Density-matrix conditions for a six-site piece of the triangular lattice in the attractive Hubbard model

The sites, with one orbital each, lie on a triangular grid:

 1   2   3
   4   5   6

The nine nearest-neighbour bonds are 1–2–3, 4–5–6, 1–4, 2–4, 2–5, 3–5 and 3–6. The Hamiltonian is H = −t Σ hᵢⱼ + U Σ nᵢ↑nᵢ↓, where hᵢⱼ = Σσ (c†ᵢσ cⱼσ + h.c.) hops along a bond. Here t = 1 and U = −6, so energies are in units of t.

We bound E₀, the lowest energy of this finite lattice model with five electrons and any spin, by minimizing ⟨H⟩ under conditions that every two-electron density matrix obeys. The dual solutions are verified in interval arithmetic.

Bounds are rounded outwards (lower ones down, upper ones up). Gaps, gains and their percentages come from the printed numbers.

The one-electron levels are −3.182, −1.247, 0.445, 0.594, 1.588 and 1.802, so five free electrons leave an open shell, with one in the orbital at 0.445. The best determinant found gives E₀ ≤ −16.067 and a Lanczos vector of spin 1/2 over 300 determinants gives E₀ ≤ −16.845, a correlation energy of 0.778.

Averaged over spin rotations and the symmetry (1↔6, 2↔5, 3↔4), the one- and two-electron density matrices have 201 distinct entries, which fix ⟨H⟩ and are tied by ⟨Σnᵢ⟩ = 5 and ⟨c†c(Σnᵢ − 5)⟩ = 0. Condition D asks for ⟨A†A⟩ ≥ 0 for every combination A of products cc, which gives blocks of 21 singlet and 15 triplet pairs. Alone, it lets all 10 electron pairs take the ground state of two electrons with the one-body terms divided by 4. That energy is at least −6.1547 for a singlet and −1.1073 for a triplet, so E₀ ≥ 10×(−6.1547) = −61.5470. This puts 2.10 electrons in one orbital.

Q does the same for c†c†, and G for c†c less a constant, with 36 charge and 36 spin operators. T1 and T2 ask for ⟨A†A + AA†⟩ ≥ 0 with A made of ccc or of c†cc, in which three-electron terms cancel; T2 has 216 spin-½ and 90 spin-3/2 operators. Symmetry splits the blocks further.

conditions | largest block | seconds | E₀ ≥ | gap/correlation energy
DQ | 12 | 0.09 | −60.983 | 5673%
DG | 18 | 0.1 | −18.817 | 253%
DQG | 18 | 0.1 | −18.777 | 248%
DQG + T1 | 35 | 0.3 | −18.578 | 223%
DQG + T2 terms within a bond | 30 | 0.2 | −18.764 | 247%
DQG + T2 terms on any two sites | 48 | 0.3 | −18.570 | 222%
DQG + T1 + T2 | 108 | 1.8 | −18.437 | 205%
DQG at Sᶻ = ½, without the spin average | 36 | 1.2 | −17.319 | 61%

The optima found violate the missing conditions by these lowest eigenvalues, for A with a unit vector of coefficients over distinct products of spin orbitals.

optimum | Q (singlet, triplet) | G (charge, spin) | T1 (spin ½, 3/2) | T2 (spin ½, 3/2)
D | −0.70, −0.70 | −2.5, −3.1 | −1.0, −1.0 | −3.1, −3.1
DQ | imposed | −1.4, −1.6 | −0.45, −0.41 | −1.6, −1.6
DG | −0.074, ≥ 0 | imposed | −0.082, −0.088 | −0.13, −0.072
DQG | imposed | imposed | −0.075, −0.086 | −0.098, −0.062
DQG + T1 | imposed | imposed | imposed | −0.034, −0.031

A most violated T2 operator at the DQG optimum has 2%, 54% and 44% of its weight on one, two and three sites. Of the 0.340 that T1 and T2 gain together, T1 alone brings 59% and T2 within bonds 4%. Taking one block out of DQG lowers its unrounded bound by 42.014 for G's spin block, 0.040 for Q's singlets, 0.036 for G's charge block, 0.027 for D's singlets and 0.011 for D's triplets, and by under 0.001 for Q's triplets. Some of the uncertified optimal moments compare with the symmetry-averaged trial state's as follows.

moment | DQ | DQG | all five | trial state
⟨n₁⟩ | 0.851 | 0.975 | 0.894 | 1.331
⟨n₂⟩ | 0.823 | 0.718 | 0.768 | 0.638
⟨n₃⟩ | 0.826 | 0.808 | 0.838 | 0.532
⟨n₁↑n₁↓⟩ | 1.697 | 0.436 | 0.394 | 0.546
⟨n₂↑n₂↓⟩ | 1.630 | 0.284 | 0.304 | 0.170
⟨n₃↑n₃↓⟩ | 1.640 | 0.336 | 0.351 | 0.145
⟨h₁₂⟩ | 0.141 | 0.675 | 0.673 | 0.607
⟨h₁₄⟩ | 0.132 | 0.776 | 0.758 | 0.888
⟨h₂₃⟩ | 0.180 | 0.559 | 0.512 | 0.480
⟨h₂₄⟩ | 0.150 | 0.737 | 0.695 | 0.863
⟨h₂₅⟩ | 0.173 | 0.617 | 0.578 | 0.841
⟨S₁·S₂⟩ | −0.005 | −0.029 | −0.033 | −0.017
⟨S₁·S₄⟩ | −0.004 | −0.036 | −0.038 | −0.036
⟨S₂·S₃⟩ | −0.007 | −0.022 | −0.022 | −0.012
⟨S₂·S₄⟩ | −0.005 | −0.031 | −0.034 | −0.036
natural occupation 2 | 0.940 | 1.572 | 1.473 | 1.759
natural occupation 3 | 0.822 | 0.658 | 0.588 | 1.011
natural occupation 4 | 0.816 | 0.573 | 0.587 | 0.210

As U varies, the first three rungs give these lower bounds.

U | best determinant | trial spin | E₀ ≤ | DQ | DG | DQG | last gap/correlation energy
−4 | −12.921 | 1/2 | −13.545 | −41.128 | −14.744 | −14.704 | 186%
1 | −7.420 | 1/2 | −7.492 | −7.681 | −7.542 | −7.536 | 61%
2 | −6.440 | 1/2 | −6.730 | −7.269 | −6.900 | −6.888 | 54%
4 | −4.927 | 1/2 | −5.628 | −6.844 | −6.108 | −6.085 | 65%
8 | −3.494 | 1/2 | −4.532 | −6.493 | −5.406 | −5.356 | 79%
16 | −2.551 | 1/2 | −3.739 | −6.238 | −4.956 | −4.864 | 95%